A donor in a prolate valley and a magnetic field

The masses along x, y and z are 1, 1 and 5. In effective atomic units H = ½(p_x + A_x)² + ½(p_y + A_y)² + 0.1p_z² − 1/r, with A = 0.25(−y, x, 0) for a field B = 0.5. Enclose E, the lowest level with L_z = m = −1 and odd parity under z → −z, in the 3D continuum.

Bounds are rounded outwards (lower ones down, upper ones up), and each ε up to which W ≥ 0 is proved is rounded down. Gaps and percentages come from the printed numbers.

Without the attraction the spectrum starts at E₀ = 0.25, the lowest Landau level.

Lowering every inverse mass to 0.2 and dropping the harmonic term leaves a Coulomb level with n = 3, so E ≥ −1/(2·0.2·3²) − 0.25 ≥ −0.5278. The kinetic energy contains 0.1(p_x² + p_y² + p_z²) and 0.4(p_x² + p_y²). Each can take part of the charge, as a Coulomb problem in 3 and 2 dimensions with n ≥ 3 and 3/2. Shares in the ratio 1.8 : 1.8 give E ≥ −1/7.2 − 0.25 ≥ −0.3889. From above, the trial function r² e^(−λr) with nℓ = 3d has ⟨H⟩ = (23/70)λ² − (1/3)λ − 0.25 + 0.25/λ², and λ = 1.1 gives E ≤ −0.0124.

To prove E ≥ ε, show that H − ε has no negative eigenvalue. For a share t of the kinetic energy, write H − ε = [t(p² + λ²)/2 − 1/r] + W. The bracket is diagonal in the Sturmians, which are Coulomb functions with the common exponent λ and ⟨1/r⟩ = 1. Its entries are tλn − 1, with n = radial nodes + ℓ + 1, so only the first few are negative. W is a sum of squares ‖Xψ‖². Projecting each Xψ on a few Sturmians can only lower it, and leaves a finite matrix (Bazley–Fox).

Take t = 0.2, λ = 1.4 and ε = −0.0461, so that W = 0.4|p_x − ip_y − 0.25i(x − iy)|² + 0.00625(x² + y²) + 0.0001 in this sector, where |X|² means X†X. Drop the last term, which is positive. Let c₁ to c₈ be ψ's coefficients on (nℓ) = 3d, 4d, 5d, 5g, 6d, 6g, 7d, 7g. The bracket is nonnegative on all others, and on these it gives
  −0.16c₁² + 0.12c₂² + 0.4c₃² + 0.4c₄² + 0.68c₅² + 0.68c₆² + 0.96c₇² + 0.96c₈².
Projected on n ≤ 5, the term in |p_x − ip_y − 0.25i(x − iy)|² adds
  0.2948(c₁ + 1.312c₂ + 0.1119c₃ + 1.175c₄ − 0.8260c₅ + 0.8282c₆ + 0.1295c₇ − 0.1601c₈)²
  + 8.524e-4(c₂ + 33.87c₃ − 16.73c₄ − 26.38c₅ + 28.65c₆ + 3.539c₇ − 4.374c₈)².
The term in x² + y² adds
  0.05466(c₁ − (√6/2)c₂ + (√21/7)c₃ − (5√14/28)c₄ − (√14/28)c₅ + (√35/28)c₆)²
  + 0.08200(c₂ − (3√14/7)c₃ + (5√21/63)c₄ + (3√21/14)c₅ − 0.7476c₆ − (√21/21)c₇ + 0.2697c₈)²
  + 0.03553(c₃ − (31√6/52)c₅ + (3√6/13)c₇)²
  + 0.04113(c₄ − (7√10/26)c₆ + (2√55/65)c₈)²
  + 0.008279(c₅ − (2/3)c₇)²
  + 0.02650(c₆ − (√22/11)c₈)².
The sum has the diagonal 0.189, 0.792, 1.65, 1.12, 1.64, 1.69, 0.995, 0.997. Eliminating c₈ down to c₁ gives the pivots 0.997, 0.994, 1.64, 1.14, 1.10, 0.773, 0.454, 0.012. With no negative pivots, E ≥ −0.0461.

Now every square is projected on n ≤ N + 1. The upper bound is Rayleigh–Ritz's on n ≤ N, with its own λ, and both are checked in interval arithmetic.
N | functions | λ | t | lower | upper | gap/binding | seconds, given λ
3 | 1 | 1.6 | 0.166 | −0.0471 | −0.012 | 0.12 | 0.06
4 | 2 | 1.5 | 0.17 | −0.0421 | −0.027 | 0.053 | 0.08
5 | 4 | 2 | 0.11 | −0.03763 | −0.0347 | 0.010 | 0.06
7 | 9 | 2.5 | 0.079 | −0.037187 | −0.03676 | 0.0015 | 0.06
9 | 16 | 2.5 | 0.079 | −0.0371512 | −0.037131 | 7.0e-5 | 0.07
12 | 30 | 3 | 0.057 | −0.03714814 | −0.03714752 | 2.2e-6 | 0.06
16 | 56 | 3 | 0.057 | −0.037147984 | −0.037147972 | 4.2e-8 | 0.1
The binding energy obeys 0.287147972 ≤ E₀ − E ≤ 0.287147984, and relative gaps use its lower end. The earlier lower bounds fall short of the best upper one by 171% (heaviest mass), 122% (split charge) and 3.1% (the worked projection).

At N = 9 and ε = −0.0371512, W = 0.4605|p_x − ip_y − 0.25i(x − iy)|² + 0.00246875(x² + y²) + 0.0605p_z² + 0.0007762. Without the term in |p_x − ip_y − 0.25i(x − iy)|², the bound is −0.25; without x² + y², the bound is −0.054; without p_z², the bound is −0.097.

Keeping only the lowest angular momenta (up to max ℓ + 1 in the projections), at N = 9 and the same λ, with t searched afresh:
max ℓ | its weight in ψ at N = 16 (uncertified) | lower | upper
2 | 0.9762 | −0.0454 | −0.0313
4 | 0.0225 | −0.03747 | −0.03641
6 | 0.0012 | −0.037167 | −0.037084

At N = 9 and λ = 2.5, a small t leaves more Sturmians with tλn < 1, and a large t makes W ≥ 0 fail sooner:
t | 1/(tλ) | W ≥ 0 is proved up to ε = | lower
0.008 | 50.0 | 0.2210 | none found
0.02 | 20.0 | 0.1775 | none found
0.04 | 10.0 | 0.1050 | −0.0371531
0.079 | 5.06 | −0.0364 | −0.0371512
0.13 | 3.08 | −0.2213 | −0.222

The best Ritz function's moments (uncertified), with the first trial's in brackets, are ⟨1/r⟩ ≈ 0.372 (0.367), ⟨x² + y²⟩ ≈ 6.38 (6.61), ⟨z²⟩ ≈ 3.47 (4.96), ⟨p_x² + p_y²⟩ ≈ 0.635 (0.691) and ⟨p_z²⟩ ≈ 0.679 (0.519).

Other levels, bounded the same way:
sector | level | lower | upper | level − E ≥ | ≤
m = 0, even in z | 1 | −0.75831 | −0.75830 | −0.72117 | −0.72115
m = 0, odd in z | 1 | −0.20765 | −0.20762 | −0.17051 | −0.17047
m = −1, even in z | 1 | −0.17157 | −0.17155 | −0.13443 | −0.13440

Varying B:
B | E₀ | binding at least | at most
0.15 | 0.075 | 0.19034 | 0.19035
0.35 | 0.175 | 0.25338 | 0.25339
0.5 | 0.25 | 0.28714 | 0.28715
0.7 | 0.35 | 0.32337 | 0.32338